The muonic ion pμμ with rounded masses: from a local energy fitted at a few configurations to a proof

Particles 1, 2 and 3 move with masses 1, 1 and 9 and charges −1, −1 and 1, and their centre of mass is at rest. The distances of 1 and 2 from 3 are a and b, and from each other u. Throughout, ∇² stands for Σ∇ᵢ²/mᵢ and ∇f·∇g for Σ∇ᵢf·∇ᵢg/mᵢ, summed over the moving particles. E is the ground-state energy. In units with ħ = 1, in which the Coulomb energy of unit charges at unit distance is 1,
  H = −∇²/2 + V, with V = −1/a − 1/b + 1/u.
A large variational calculation gives E ≈ −0.47253 (computed), and the continuum starts at −0.45. The task is to prove a lower bound without a basis set.

Use Hylleraas's coordinates s = a + b, t = a − b and u. Let p = ab, and let c = (a² + b² − u²)/(2ab) be the cosine of the angle at 3. So V = 1/u − s/p, and the configurations are |t| ≤ u ≤ s. The lowest state is unique and has no nodes, so it is a function of s, t and u that is even in t. With Δ = ∇²,
  |∇s|² = 20/9 + 2c/9, |∇t|² = 20/9 − 2c/9, |∇u|² = 2, ∇s·∇t = 0, ∇s·∇u = s(1 − c)/u, ∇t·∇u = t(1 + c)/u, Δs = 20s/(9p), Δt = −20t/(9p), Δu = 4/u.

The local energy of φ = exp(−S) is
  W = Hφ/φ = V + ΔS/2 − |∇S|²/2.
For any state ψ of this form, integration by parts gives ⟨ψ|H − W|ψ⟩ = ∫|∇ψ − ψ∇φ/φ|²/2 ≥ 0, so E ≥ inf W (Barta's inequality). Here S must be finite inside the region. It may have cusps, but no kink across a surface, which would add a delta function to W. It is easy to choose the coefficients that maximize the lowest W on a sample of configurations, but that proves nothing, since the optimum tends to push W down wherever it is not sampled. So minimize W numerically to find a counterexample, a simple configuration where W is lower, add it to the sample, and optimize again. The coefficients are rounded one at a time, optimizing the rest again. Rounding can lower W a little. The final bound is a round number just below inf W, and its gap to E comes from the printed numbers. Where W can diverge, the constraint is that its leading coefficient is not negative. Limits are for ε → 0⁺.

Take S = αs + βu + γ(ln(10 + a) + ln(10 + b)) + δt²/u + ηu³/(5 + s)³, for which
  ∂S/∂s = α + γ/(2(10 + a)) + γ/(2(10 + b)) − 3ηu³/(5 + s)⁴,
  ∂S/∂t = 2δt/u + γ/(2(10 + a)) − γ/(2(10 + b)),
  ∂S/∂u = β − δt²/u² + 3ηu²/(5 + s)³,
  ΔS = −4δt²(1 + c)/u³ + 4(9β + 10δ)/(9u) + 20αs/(9p) − 40δt²/(9up) − 4δc/(9u) + 20γ/(9a(10 + a)) − 10γ/(9(10 + a)²) + 20γ/(9b(10 + b)) − 10γ/(9(10 + b)²) + 24ηu/(5 + s)³ − 18ηsu(1 − c)/(5 + s)⁴ − 20ηsu³/(3p(5 + s)⁴) + 80ηu³/(3(5 + s)⁵) + 8ηu³c/(3(5 + s)⁵).
The last three terms of S were picked by scanning about 55 simple ones, with constants sized from the variational wave function. That scan already optimized S over all configurations, and proved E ≥ −0.531 with
  S = 0.233s − 0.147u + 5.7(ln(10 + a) + ln(10 + b)) − 0.1t²/u + 0.8u³/(5 + s)³.
Here the coefficients are found again from a sample, and the known optimum's gap to E sets how finely to round, and when to stop.

Begin with a sample of typical configurations, drawn at random from the variational wave function and moved to the nearest points of a coarse grid:
  s = 9, t = 6, u = 8 (104° apart as seen from 3): W ≈ −0.675 + 0.8889α + 0.25β + 0.06686γ − 0.7106δ − 0.009164η − (1.041α + 0.6723β + 0.07501γ − 0.3782δ + 0.005417η)² − (0.7402β − 0.005706γ + 0.1578δ + 0.05179η)² − (0.01485γ − 1.494δ)²
  s = 4.8, t = 0.4, u = 0.8 (17° apart as seen from 3): W ≈ 0.4108 + 0.9324α + 2.5β + 0.06808γ + 1.21δ + 0.00997η − (1.103α + 0.1141β + 0.08901γ − 0.02852δ + 0.00004896η)² − (0.9935β − 0.0006411γ + 0.2444δ + 0.002027η)² − (0.001136γ − 0.8729δ)²
  s = 4, t = 2, u = 3 (80° apart as seen from 3): W ≈ −1 + 1.481α + 0.6667β + 0.1216γ − 0.6049δ + 0.02357η − (1.063α + 0.5227β + 0.08919γ − 0.2323δ + 0.006238η)² − (0.8525β − 0.00319γ + 0.2293δ + 0.03157η)² − (0.006577γ − 1.254δ)²
  s = 6, t = 1, u = 5 (112° apart as seen from 3): W ≈ −0.4857 + 0.7619α + 0.4β + 0.05247γ + 0.4001δ + 0.01024η − (1.034α + 0.7955β + 0.07968γ − 0.03182δ + 0.01834η)² − (0.6059β − 0.0003074γ + 0.01726δ + 0.03414η)² − (0.003166γ − 0.4274δ)²
  s = 10, t = 6, u = 10 (in line on opposite sides of 3): W ≈ −0.525 + 0.694α + 0.2β + 0.0484γ − 0.256δ − 0.0253η − (α + β + 0.0694γ − 0.36δ + 0.0296η)² − (0.0154γ − 1.33δ)²
  s = 6, t = 4, u = 5 (84° apart as seen from 3): W ≈ −1 + 1.333α + 0.4β + 0.1088γ − 1.264δ + 0.004783η − (1.059α + 0.5097β + 0.08346γ − 0.3262δ + 0.00159η)² − (0.8603β − 0.006199γ + 0.2677δ + 0.04848η)² − (0.0111γ − 1.465δ)²

Round 1. The best coefficients for the sample are about η = 3, δ = −0.16, γ = −13, β = −0.32 and α = 1.67, and the lowest W in it is then −0.450. That is above the computed E, so W must be lower somewhere else.
A counterexample is s = ε, t = 0, u = ε (both at 3, in line on opposite sides of 3), where
  εW → 40α/9 + 2β + 4γ/9 + 22δ/9 − 3.
With these coefficients that is −2.4, so W → −∞. Add it to the sample.

Round 2. The best coefficients for the sample are about η = 4.1, δ = −0.059, γ = 6.2, β = −0.318 and α = 0.231, and the lowest W in it is then −0.483.
A counterexample is s = 15 + ε, t = 15, u = 15 (particle 2 at 3, in line on the same side of 3), where
  εW → 20α/9 + 2γ/9 − 40δ/9 − 9η/64 − 2.
With these coefficients that is −0.42, so W → −∞. Add it to the sample.

Round 3. The best coefficients for the sample are about η = 2.9, δ = −0.11, γ = 4, β = −0.28 and α = 0.464, and the lowest W in it is then −0.498.
A counterexample is s = 1/ε + 5, t = 1/ε, u = 1/ε (particle 1 far away, in line on the same side of 3), where
  W tends to about −0.4 + 0.4444α + 0.032γ − 0.8889δ − (1.106α + 0.04422γ)² − (β − 0.04γ + δ)².
With these coefficients that is −0.746. Add it to the sample.

Round 4. The best coefficients for the sample are about η = 1.9, δ = −0.11, γ = 6.8, β = −0.156 and α = 0.126, and the lowest W in it is then −0.512.
A counterexample is s = 7, t = 6, u = 7 (in line on opposite sides of 3), where
  W ≈ −2.011 + 2.393α + 0.2857β + 0.2149γ − 3.167δ − 0.09614η − (α + β + 0.07792γ − 0.7347δ + 0.03545η)² − (0.01914γ − 1.895δ)².
With these coefficients that is −0.661. Add it to the sample.

Round 5. The best coefficients for the sample are about η = 1.04, δ = −0.12, γ = 5.3, β = −0.146 and α = 0.28, and the lowest W in it is then −0.524.
A counterexample is s = 8, t = 6, u = 8 (in line on opposite sides of 3), where
  W ≈ −1.018 + 1.27α + 0.25β + 0.1038γ − 1.123δ − 0.04838η − (α + β + 0.07487γ − 0.5625δ + 0.03361η)² − (0.01774γ − 1.658δ)².
With these coefficients that is −0.551. Add it to the sample.

Round 6. The best coefficients for the sample are about η = 0.97, δ = −0.104, γ = 5.6, β = −0.16 and α = 0.245, and the lowest W in it is then −0.526.
A counterexample is s = 0.2, t = 0, u = 0.2 (in line on opposite sides of 3), where
  W ≈ −15 + 22.222α + 10β + 2.1893γ + 12.222δ + 0.01538η − (α + β + 0.09901γ + 0.00082061η)².
With these coefficients that is −0.561. Add it to the sample.

Round 7. The best coefficients for the sample are about η = 0.98, δ = −0.1, γ = 5.8, β = −0.16 and α = 0.23, and the lowest W in it is then −0.526.
A counterexample is s = 1/ε + 3, t = 1/ε, u = 1/ε (particle 1 far away, in line on the same side of 3), where
  W tends to about −0.6667 + 0.7407α + 0.06021γ − 1.481δ − (1.106α + 0.04807γ)² − (β − 0.04348γ + δ)².
With these coefficients that is −0.545. Add it to the sample.

Round 8. The best coefficients for the sample are about η = 0.86, δ = −0.104, γ = 5.7, β = −0.147 and α = 0.232, and the lowest W in it is then −0.528.
A counterexample is s = 1, t = 0, u = 1 (in line on opposite sides of 3), where
  W ≈ −3 + 4.444α + 2β + 0.4132γ + 2.444δ + 0.03292η − (α + β + 0.09524γ + 0.01157η)².
With these coefficients that is −0.540. Add it to the sample.

Round 9. The best coefficients for the sample are about η = 0.86, δ = −0.1, γ = 5.8, β = −0.145 and α = 0.225, and the lowest W in it is then −0.528.
No configuration is much lower now. With S = 0.225s − 0.145u + 5.8(ln(10 + a) + ln(10 + b)) − 0.1t²/u + 0.86u³/(5 + s)³, the inequality W ≥ −0.54, with its denominators cleared, was verified rigorously for all configurations by Bernstein subdivision. That proves E ≥ −0.54, which leaves a gap of 0.067 to the computed E. This bound is worse than the −0.531 that the scan had already proved. Without rounding, the lowest W in the sample could reach −0.528 (computed). So no coefficients can give more than about that, and the rest of the gap needs more terms.